Onsager's bound for 60 ions in a round harmonic trap

60 classical point ions move in three dimensions: 25 of kind A (charge q = 1), 20 of kind B (charge q = 3) and 15 of kind C (charge q = 13). A pair at distance r has the energy qq′/r, and the trap gives each particle qρ²/2, where ρ is its distance from the centre. Enclose the lowest energy E₀.

Bounds are rounded outwards (lower ones down, upper ones up). Gaps come from the printed bounds, and shares of the gap are rounded so that they add up.

Onsager's idea is to smear each charge over a ball of radius a. By Newton's theorem that can only lower the repulsions, and it adds the self-energy 3q²/(5a). The result is a charged fluid, whose energy is convex in its density, so it can't lie below the fluid's equilibrium.

The fluid. A layer that encloses the charge y balances at ρ³ = y, and adds (3/2)(y²)^(1/3) per unit charge, whose integral is 0.9(y⁵)^(1/3). Here y runs from 0 to 280, so ρ runs from 0 to 6.5421 and the energy is 10785.47.

Smearing also raises a particle's trap energy by (3/10)qa². The two costs are least at a³ = q, when the ball has the fluid's density, and then total 0.9q²/a. The table uses the unrounded a.
kind | a | cost each | cost in all
A | 1 | 0.9 | 22.50
B | 1.4422 | 5.61623 | 112.32
C | 2.3513 | 64.68667 | 970.30
Subtracting 1105.12 gives E₀ ≥ 9680.3.

The best of 300 numerical descents gives 9680.3 ≤ E₀ ≤ 9690.9. Its particles lie at these ρ:
kind | fluid | crystal | 2a | median distance to the nearest particle of any kind
A | 0.00–6.54 | 5 at 2.42–2.66, 1 at 3.24, 19 at 5.85–6.07 | 2.00 | 2.17
B | 0.00–6.54 | 1 at 3.06, 19 at 5.57–5.77 | 2.88 | 2.37
C | 0.00–6.54 | 1 at 0.42, 14 at 4.48–4.78 | 4.70 | 2.90

Overlapping balls account for 14.1% of the gap (uncertified, from unrounded values): 4 AA pairs within 2.00, the closest at 1.62 (under 0.1%); 14 AB pairs within 2.44, the closest at 2.14 (under 0.1%); 63 AC pairs within 3.35, the closest at 2.76 (2.3%); 11 BB pairs within 2.88, the closest at 2.32 (0.3%); 58 BC pairs within 3.79, the closest at 3.13 (7.2%) and 35 CC pairs within 4.70, the closest at 3.95 (4.3%). The rest is the smeared crystal's energy above the fluid's. Relative to the correlation energy, 1095, by which the crystal undercuts the 10785.47 of the fluid, the gap is 0.97%. Other shapes, each at its best size, do no better:
smearing | lower bound | gap
hollow spheres | 9625.1 | 6.0%
Gaussian clouds | 9642.8 | 4.4%
balls of one radius, 2.139 | 9632.5 | 5.3%

By the virial theorem the trap holds a third of E₀, so in any ground state its energy is between 3226.7 and 3230.3.